Sturmian bounds for H₈⁷⁺ as a piece of the simple cubic lattice

Nuclei 1–8, each of charge 1, are fixed at (0,1,0), (0,1,1), (1,0,0), (1,1,0), (1,1,1), (1,2,1), (2,1,0) and (2,1,1), in units of 2. An electron in ℝ³, at distances r₁, …, r₈ from them, has H = −½Δ − 1/r₁ − … − 1/r₈ in atomic units. We enclose its ground energy E.

Bounds are rounded outwards (lower ones down, upper ones up), and the ratios Mv/v up for E's lower bound and down for its upper one. Gaps and percentages of −E come from the printed bounds.

The point group C₂h makes the sites within {1,2,7,8}, {3,6} and {4,5} equivalent. The table gives the distances Rᵢⱼ, the potential of the other charges Zⱼ, and ⟨H⟩ (rounded up) in each nucleus's own 1s orbital. Distances, overlaps and matrices are shown rounded, but used unrounded.
site | to 1 | to 2 | to 3 | to 4 | to 5 | to 6 | to 7 | to 8 | Σ Zⱼ/Rᵢⱼ | 1s energy
1 | 0 | 2 | 2.83 | 2 | 2.83 | 3.46 | 4 | 4.47 | 2.47 | −2.90
3 | 2.83 | 3.46 | 0 | 2 | 2.83 | 4.47 | 2.83 | 3.46 | 2.36 | −2.81
4 | 2 | 2.83 | 2 | 0 | 2 | 2.83 | 2 | 2.83 | 3.06 | −3.43
Site 4 gives E ≤ −3.43, and merging all 8 units of charge gives E ≥ −32.

In the inner product of −½Δ + k²/2, k/rᵢ = Σₙ Pᵢₙ/n, where Pᵢₙ projects on the n² Sturmians of shell n about site i (hydrogen orbitals, all with exponent k). So H ≥ −k²/2 exactly when K = Σ ZᵢPᵢₙ/n is at most k (Birman–Schwinger). Past shell N, replacing 1/n by 1/(N+1) raises K and gives a lower bound on E, while replacing it by 0 gives an upper bound. As Σₙ Pᵢₙ = 1, either leaves a finite matrix.

For N = 1, K ≤ 4 + ½Σ ZᵢPᵢ₁, and that sum's nonzero eigenvalues are those of Mᵢⱼ = S(Rᵢⱼ)Zⱼ, with the overlap S(R) = (1+kR)e^(−kR). For a positive v, the top one lies between the least and greatest (Mv)ᵢ/vᵢ (Collatz–Wielandt). At k = 4.6, S(2) = 0.0010 and the rest are under 0.0005. With v = 1 the greatest ratio is 1.005. So K ≤ 4 + 1.005/2 ≤ 4.6, and E ≥ −10.58.
For the upper bound, K ≥ Σ ZᵢPᵢ₁. At k = 1.6, S(2) = 0.171, S(2.83) = 0.060, S(3.46) = 0.026, S(4) = 0.012 and S(4.47) = 0.0064. Here are M, with its columns summed over equivalent sites, and a v:
M | 1,2,7,8 | 3,6 | 4,5 | v | Mv/v
1 | 1.190 | 0.085 | 0.231 | 6 | 1.607
3 | 0.171 | 1.006 | 0.231 | 5 | 1.627
4 | 0.462 | 0.231 | 1.171 | 9 | 1.607
So K reaches 1.607 ≥ 1.6, and E ≤ −1.28.

More shells, with k tuned, give these bounds in interval arithmetic. Only functions invariant under C₂h are needed, as the ground state is positive.
N | functions | tail 8/(N+1) | lower | upper | gap/(−E) | time
1 | 3 | 4 | −10.2 | −1.2 | 240% | 30 ms
2 | 13 | 8/3 | −5.63 | −2.00 | 97% | 30 ms
3 | 34 | 2 | −4.20 | −2.72 | 39% | 30 ms
4 | 70 | 8/5 | −3.87 | −3.29 | 15% | 50 ms
6 | 203 | 8/7 | −3.776 | −3.718 | 1.5% | 0.1 s
8 | 444 | 8/9 | −3.764 | −3.742 | 0.59% | 0.3 s
12 | 1378 | 8/13 | −3.7584 | −3.7525 | 0.16% | 2.9 s
13 | 1729 | 4/7 | −3.7580 | −3.7533 | 0.13% | 4.6 s
From N = 8 to 13 the gap falls like N^−3.2. The upper bound passes site 4's −3.43 by N = 6. An uncertified Ritz calculation in 380 Gaussians gives −3.7562.

A cut only misprices the weight beyond it. Here, uncertified, are the N = 13 trial state's weights ⟨Pᵢₙ⟩ in percent, the Gaussians' ⟨1/rᵢ⟩ = −∂E/∂Zᵢ, and the same derivative of the N = 2 lower bound.
site | n=1 | 2 | 3 | 4 | 5 | 6 | n>6 | ⟨1/rᵢ⟩ | at N=2
1 | 2.5 | 8.8 | 21.9 | 31.7 | 23.0 | 7.9 | 4.2 | 0.457 | 1.27
3 | 1.9 | 7.5 | 21.6 | 33.8 | 24.2 | 7.1 | 3.9 | 0.444 | 1.17
4 | 23.5 | 31.1 | 26.5 | 14.0 | 3.4 | 0.4 | 1.1 | 0.838 | 1.66
So ⟨−½Δ⟩ ≈ −3.756 + 4×0.457 + 2×0.444 + 2×0.838 ≈ 0.64. Cutting only some sites from 8 shells to 2 drops the lower bound from −3.764 to −4.475 for {1,2,7,8} (19% of −E), −4.068 for {3,6} (8.1%) and −3.845 for {4,5} (2.2%).

Multiplying every length by t, at N = 8, with the nuclear repulsion U ≥ 10.36/t:
t | E | gap/(−E) | E + U at least
0.25 | [−10.8896, −10.8817] | 0.073% | 30.5
0.5 | [−6.575, −6.563] | 0.18% | 14.1
0.75 | [−4.765, −4.749] | 0.34% | 9.04
1 | [−3.764, −3.742] | 0.59% | 6.59
1.25 | [−3.129, −3.099] | 0.97% | 5.15
1.5 | [−2.693, −2.652] | 1.5% | 4.21
2 | [−2.145, −2.062] | 4.0% | 3.03
E rises with t (Lieb–Simon), so each row's lower bound holds out to the next, starting from −32 at t = 0. That keeps E + U above hydrogen's −0.5 for all t ≤ 2.